A sum of squares for three coupled anharmonic coordinates

(a) A particle in three dimensions has H = −∇² + V with V = x⁴ + x²z² + 9z⁴ + xy + 9y² (ħ²/2m = 1). E₀ is its lowest energy. Enclose E₀ between a sum of squares and a Gaussian.
(b) As in (a), with V = x⁴ + 2x²z² + 9z⁴ + xy + 9y².
(c) As in (a), with V = x⁴ + 9x²z² + 9z⁴ + xy + 9y².

Bounds are rounded outwards (lower ones down, upper ones up). Gaps and percentages come from the rounded numbers as printed.

(a) For any real vector field W, H = ΣAᵢ†Aᵢ + U with Aᵢ = ∂ᵢ + Wᵢ and U = V + div W − |W|². So E₀ ≥ min U.

W = (3x/2, 3y/2, 3z/2) has div W = 9/2 and |W|² = 9x²/4 + 9y²/4 + 9z²/4, so
  U = x⁴ + x²z² + 9z⁴ − 9x²/4 + xy + 27y²/4 − 9z²/4 + 9/2
    = (x² + z²/2 − 5/4)² + (35/4)(z² − 2/35)² + (1/4)(x + 2y)² + 23y²/4 + 1629/560
and E₀ ≥ 1629/560 > 2.90.

W = (x, 20y/7, 2z) has div W = 41/7 and |W|² = x² + 400y²/49 + 4z², so
  U = x⁴ + x²z² + 9z⁴ − x² + xy + 41y²/49 − 4z² + 41/7
    = (x² + z²/2 − 2/3)² + (35/4)(z² − 4/21)² + (1/3)(x + 3y/2)² + 17y²/196 + 107/21
and E₀ ≥ 107/21 > 5.09.

W = (17x/16 + y/8, x/8 + 47y/16, 17z/8) has div W = 49/8 and |W|² = 293x²/256 + xy + 2213y²/256 + 289z²/64, so
  U = x⁴ + x²z² + 9z⁴ − 293x²/256 + 91y²/256 − 289z²/64 + 49/8
    = (x² + 7z²/16 − 293/512)² + (2255/256)(z² − 299/1312)² + x²z²/8 + 91y²/256 + 448391/83968
and E₀ ≥ 448391/83968 > 5.34.

Upper bound. Let ψ² be Gaussian with covariance C = [[α, κ, 0], [κ, β, 0], [0, 0, δ]] and mean 0, so that its kinetic energy is tr C⁻¹/4. Here ⟨V⟩ = 3α² + αδ + 27δ² + κ + 9β. With α = 1/3, β = 1/6, δ = 1/6 and κ = 0, E₀ ≤ (3/4 + 3/2 + 3/2) + (1/3 + 1/18 + 3/4 + 3/2) = 115/18 < 6.39.

So 5.34 ≤ E₀ ≤ 6.39, a gap of 17% of the zero-point energy (6.32). Numerically (uncertified) E₀ ≈ 6.320. On the same scale the lower bounds 2.90, 5.09 and 5.34 miss it by 54%, 19% and 16%, and the upper by 1.1%.

(b) W = (3x/2, 3y/2, 3z/2) has div W = 9/2 and |W|² = 9x²/4 + 9y²/4 + 9z²/4, so
  U = x⁴ + 2x²z² + 9z⁴ − 9x²/4 + xy + 27y²/4 − 9z²/4 + 9/2
    = (x² + z² − 5/4)² + 8z⁴ + (1/4)(x + 2y)² + 23y²/4 + z²/4 + 47/16
and E₀ ≥ 47/16 > 2.93.

W = (x, 20y/7, 2z) has div W = 41/7 and |W|² = x² + 400y²/49 + 4z², so
  U = x⁴ + 2x²z² + 9z⁴ − x² + xy + 41y²/49 − 4z² + 41/7
    = (x² + z² − 2/3)² + 8(z² − 1/6)² + (1/3)(x + 3y/2)² + 17y²/196 + 109/21
and E₀ ≥ 109/21 > 5.19.

W = (29x/25 + 3y/25, 3x/25 + 74y/25, 11z/5) has div W = 158/25 and |W|² = 34x²/25 + 618xy/625 + 1097y²/125 + 121z²/25, so
  U = x⁴ + 2x²z² + 9z⁴ − 34x²/25 + 7xy/625 + 28y²/125 − 121z²/25 + 158/25
    = (x² + z² − 7/10)² + 8(z² − 43/200)² + (1/25)(x + 7y/50)² + 13951y²/62500 + 27301/5000
and E₀ ≥ 27301/5000 > 5.46.

Upper bound. Here ⟨V⟩ = 3α² + 2αδ + 27δ² + κ + 9β. With α = 1/3, β = 1/6, δ = 1/6 and κ = 0, E₀ ≤ (3/4 + 3/2 + 3/2) + (1/3 + 1/9 + 3/4 + 3/2) = 58/9 < 6.45.

So 5.46 ≤ E₀ ≤ 6.45, a gap of 16% of the zero-point energy (6.38). Numerically (uncertified) E₀ ≈ 6.378. On the same scale the lower bounds 2.93, 5.19 and 5.46 miss it by 54%, 19% and 14%, and the upper by 1.1%.

(c) W = (3x/2, 3y/2, 3z/2) has div W = 9/2 and |W|² = 9x²/4 + 9y²/4 + 9z²/4, so
  U = x⁴ + 9x²z² + 9z⁴ − 9x²/4 + xy + 27y²/4 − 9z²/4 + 9/2
    = (x² + 2z² − 5/4)² + 5z⁴ + 5x²z² + (1/4)(x + 2y)² + 23y²/4 + 11z²/4 + 47/16
and E₀ ≥ 47/16 > 2.93.

W = (3x/2, 11y/4, 11z/4) has div W = 7 and |W|² = 9x²/4 + 121y²/16 + 121z²/16, so
  U = x⁴ + 9x²z² + 9z⁴ − 9x²/4 + xy + 23y²/16 − 121z²/16 + 7
    = (x² + 17z²/6 − 31/24)² + (35/36)(z² − 1/8)² + 10x²z²/3 + (1/3)(x + 3y/2)² + 11y²/16 + 1361/256
and E₀ ≥ 1361/256 > 5.31.

Upper bound. Here ⟨V⟩ = 3α² + 9αδ + 27δ² + κ + 9β. With α = 1/4, β = 1/6, δ = 1/6 and κ = −1/100, E₀ ≤ (1250/1247 + 1875/1247 + 3/2) + (3/16 + 3/8 + 3/4 − 1/100 + 3/2) < 6.81.

So 5.31 ≤ E₀ ≤ 6.81, a gap of 22% of the zero-point energy (6.72). Numerically (uncertified) E₀ ≈ 6.715. On the same scale the lower bounds 2.93 and 5.31 miss it by 56% and 21%, and the upper by 1.4%.